A ground-state bootstrap for a spin-½ chain with XXX, ZZ and Z terms

Each site n ∈ ℤ has a spin ½, with Pauli matrices Xₙ, Yₙ, Zₙ, and

H = Σₙ [−XₙXₙ₊₁Xₙ₊₂ + 1.5 ZₙZₙ₊₁ + 0.5 Zₙ].

Without a trial state, bound ⟨ZₙZₙ₊₁⟩ and the energy per site, e, in every translation-invariant ground state.

Bounds are rounded outwards (lower ones down, upper ones up). Widths and percentages come from the printed bounds.

A ground state is stationary and no local operator A can lower its energy, so ⟨[H, A]⟩ = 0 and ⟨A†[H, A]⟩ ≥ 0. Here

[H, Xₙ] = 2i(0.5Yₙ + 1.5Zₙ₋₁Yₙ + 1.5YₙZₙ₊₁),
[H, Yₙ] = 2i(−0.5Xₙ − 1.5Zₙ₋₁Xₙ − 1.5XₙZₙ₊₁ − Xₙ₋₂Xₙ₋₁Zₙ − Xₙ₋₁ZₙXₙ₊₁ − ZₙXₙ₊₁Xₙ₊₂),
[H, Zₙ] = 2i(Xₙ₋₂Xₙ₋₁Yₙ + Xₙ₋₁YₙXₙ₊₁ + YₙXₙ₊₁Xₙ₊₂).

A semidefinite program over locally translation-invariant density matrices on four spins gives only ⟨ZₙZₙ₊₁⟩ ≤ 1. Each line adds one equation, or the real part of one inequality, rescaled and with its strings translated to the origin. It was picked for its gain and brevity, from up to 12 violated ones tried at that step. Its value at the previous optimum and the program's new bound follow. Any last steps that gained almost nothing are left out.
- A = 3X₁ − iY₁Z₂: ⟨8Z₁ + 30Z₁Z₂ + 9Z₁Z₃ − 2X₁X₂X₃⟩ ≤ −9 (was 39.00), and now ⟨ZₙZₙ₊₁⟩ ≤ 0.008.
- A = 2X₁X₂ + Y₁Y₂: ⟨Z₁ + 15Z₁Z₂ − 12Z₁Z₃ − 2X₁X₂X₃⟩ ≤ 0 (was 10.81), and now ⟨ZₙZₙ₊₁⟩ ≤ −0.099.
- A = 2X₁ − iY₁Z₂: ⟨9Z₁ + 30Z₁Z₂ + 12Z₁Z₃ − 4X₁X₂X₃⟩ ≤ −12 (was −11.31), and now ⟨ZₙZₙ₊₁⟩ ≤ −0.114.

Starting afresh from e ≤ 2.141:
- A = 2X₂ − iY₂ − 2iZ₁Y₂: ⟨53Z₁ + 58Z₁Z₂ + 24Z₁Z₃ − 22X₁X₂X₃ + 12Z₁Z₂Z₃ − 8Z₁X₂X₃X₄⟩ ≤ −28 (was 140.93), and now e ≤ −0.103.
- A = X₁X₂ − iX₁Y₂ + Y₁Y₂: ⟨Z₁ + 9Z₁Z₂ − 6Z₁Z₃ − 5X₁X₂X₃ + 2Z₁X₂X₃X₄⟩ ≤ 0 (was 5.35), and now e ≤ −0.344.
- A = Z₂ − Z₁Z₂: ⟨5X₁X₂X₃ − 2Z₁X₂X₃X₄⟩ ≥ 0 (was −3.04), and now e ≤ −0.412.
No short condition was found that clearly improves ⟨ZₙZₙ₊₁⟩ ≥ −1.

The state may be averaged over complex conjugation and over the Pauli strings that commute with H, which settles many equations. With the remaining ones that fit the window (for single strings A within it), and the inequalities of all A on k adjacent spins, the bounds are as follows. Widths are those of e, relative to the estimate |e| ≈ 1.67576 from the trial state below.

spins | k | equations | ⟨ZₙZₙ₊₁⟩ | e | width / |e| | time
3 | 1 | 0 | −1 to 0.035 | −2.501 to −0.041 | 147% | 0.07 s
4 | 2 | 1 | −1 to −0.117 | −1.808 to −0.559 | 75% | 0.1 s
5 | 3 | 4 | −0.987 to −0.358 | −1.808 to −1.019 | 47% | 0.3 s
6 | 4 | 28 | −0.925 to −0.512 | −1.808 to −1.234 | 34% | 6 s

A matrix-product state of bond dimension 32 has ⟨ZₙZₙ₊₁⟩ = −0.8705 and proves e ≤ −1.67576. On six spins:

conditions | ⟨ZₙZₙ₊₁⟩
equations only | −1 to 1
equations, k = 1 | −1 to 0.033
equations, k = 2 | −1 to −0.189
equations, k = 3 | −0.954 to −0.406
equations, k = 4 | −0.925 to −0.512
e ≤ −1.67576 only | −0.979 to −0.553
equations, k = 4, e ≤ −1.67576 | −0.912 to −0.678

On six spins positivity alone gives e ≥ −1.808, and commutators add nothing to these digits. Without a trial state, the best bounds are −0.925 ≤ ⟨ZₙZₙ₊₁⟩ ≤ −0.512 and −1.808 ≤ e ≤ −1.234. They come from the first table's row for six spins. The programs' certificates are not printed.